Weighted Anderson clusters for the spin-(1, ½, 1) Heisenberg trimerized chain

Each cell n ∈ ℤ has spins aₙ, bₙ and cₙ of lengths 1, ½ and 1 (ħ = 1), and

H = Σₙ [aₙ·bₙ + bₙ·cₙ − cₙ·aₙ₊₁].

Bound the ground-state energy per cell, e, by sharing each coupling among its copies in a finite cluster, equally and then optimally.

Gaps and percentage ranges come from the printed, rounded bounds, and the ranges are rounded outwards (lower ends down, upper ends up).

If the translates of K add up to H, then e is at least K's lowest level. All bounds are verified and rounded outwards. On the consecutive sites a₁, b₁, c₁, a₂ (written a₁…a₂), equal shares give

K = a₁·b₁ + b₁·c₁ − c₁·a₂.

For total spin 5/2, with a₁ + b₁ and a₁ + b₁ + c₁ of lengths (½, 3/2), (3/2, 3/2) or (3/2, 5/2), the matrix is [[−13/6, √5/3, 0], [√5/3, −7/30, −√21/5], [0, −√21/5, 7/5]]. The sectors of K begin at −1.430 for total spin ½ (4 multiplets), −2.075 for 3/2 (5), −2.4453 for 5/2 (3) and 0 for 7/2 (1). The lowest is a root of 4λ³ + 4λ² − 17λ − 7. So e ≥ −2.446.

On a₁…b₂, equal shares give

K = (1/2) (a₁·b₁ + a₂·b₂) + b₁·c₁ − c₁·a₂.

The sectors of K begin at −2.049 for total spin 0 (4 multiplets), −2.248 for 1 (9), −2.4922 for 2 (8), −1.837 for 3 (4) and 0 for 4 (1). So e ≥ −2.493.

The lowest multiplet has ⟨a₁·b₁⟩ = −0.60 and ⟨a₂·b₂⟩ = −0.88. To first order, moving part of a positive coupling to a copy with a higher mean raises the level. Optimizing and rounding gives

K = 0.9 a₁·b₁ + 0.1 a₂·b₂ + b₁·c₁ − c₁·a₂.

The sectors of K begin at −1.544 for total spin 0, −2.081 for 1, −2.4393 for 2, −2.316 for 3 and 0 for 4. So e ≥ −2.440.

Matrix-product states of bond dimension χ give e ≤ −2.374 (χ = 2) and −2.3874 (χ = 4 to 48). For 9 of the 19 clusters tried, picked by their results, the table has the lower bound with equal shares, that level's total spin, and the bound with optimized shares. A gap is the distance to −2.3874 as a fraction of |e| ≈ 2.3874.

cluster | spins | states | equal shares | total spin | gap | optimized | gap | time
a₁…a₂ | 4 | 54 | −2.446 | 5/2 | 2.5% | −2.446 | 2.5% | 0.01 s
c₁…a₃ | 5 | 162 | −2.428 | 7/2 | 1.7% | −2.428 | 1.7% | 0.02 s
a₁…c₂ | 6 | 324 | −2.426 | 3 | 1.6% | −2.409 | 0.90% | 0.04 s
b₁…b₃ | 7 | 648 | −2.548 | 5/2 | 6.7% | −2.424 | 1.5% | 0.07 s
a₁…a₃ | 7 | 972 | −2.417 | 4 | 1.2% | −2.406 | 0.78% | 0.07 s
c₁…c₃ | 7 | 972 | −2.417 | 4 | 1.2% | −2.406 | 0.78% | 0.07 s
c₁…a₄ | 8 | 2916 | −2.412 | 5 | 1.0% | −2.405 | 0.74% | 0.2 s
a₁…c₃ | 9 | 5832 | −2.410 | 9/2 | 0.95% | −2.3971 | 0.41% | 0.4 s
a₁…a₄ | 10 | 17496 | −2.407 | 11/2 | 0.82% | −2.3967 | 0.39% | 4 s

So −2.3967 ≤ e ≤ −2.3874. The lower bound comes from the row a₁…a₄, by a separate certificate that is not printed. Optimized, a₁…a₃ already beats the −2.407 of ten spins with equal shares. The cluster b₁…b₃, which cuts a₁·b₁ on the left and b₃·c₃ on the right, leaves an optimized gap of 0.0366, which is 2.0 times the 0.0186 of a₁…a₃, which cuts c₀·a₁ on the left and a₃·b₃ on the right. On c₁…a₄ optimizing gains 0.007. With the rest kept equal, reweighting aₙ·bₙ and bₙ·cₙ alone recovers 0.2% of the unrounded gain; cₙ·aₙ₊₁ alone, 62% (separate gains need not add up).

On a₁…a₄, the rounded shares below, listed from left to right, prove e ≥ −2.3968. This cluster's −2.3967 in the table above uses the shares before rounding. At the optimum, some state of the lowest level gives all copies of a term one mean. The means are uncertified.

term | copies' means at equal shares | new shares | common mean at the optimum | trial state
aₙ·bₙ | −0.80, −0.73, −0.73 | 0.18, 0.52, 0.3 | −0.730 | −0.727
bₙ·cₙ | −0.67, −0.73, −0.72 | 0.25, 0.53, 0.22 | −0.724 | −0.727
cₙ·aₙ₊₁ | 0.94, 0.93, 0.97 | −0.46, −0.49, −0.05 | 0.942 | 0.934

The classical energy is −2, so fluctuations deepen it by 19.3 to 19.9%. Linear spin-wave theory gives −2.3603, above [−2.3967, −2.3874].

With coupling J on cₙ·aₙ₊₁, the cluster a₁…b₂ has these rounded best shares. The upper bounds use χ ≤ 16.

J | equal-share bound | shares of aₙ·bₙ | e ≥ | e ≤
−0.25 | −1.843 | 1, 0 | −1.730 | −1.709
−0.5 | −2.045 | 1, 0 | −1.965 | −1.929
−1.5 | −2.964 | 0.75, 0.25 | −2.928 | −2.860
−2 | −3.445 | 0.75, 0.25 | −3.416 | −3.341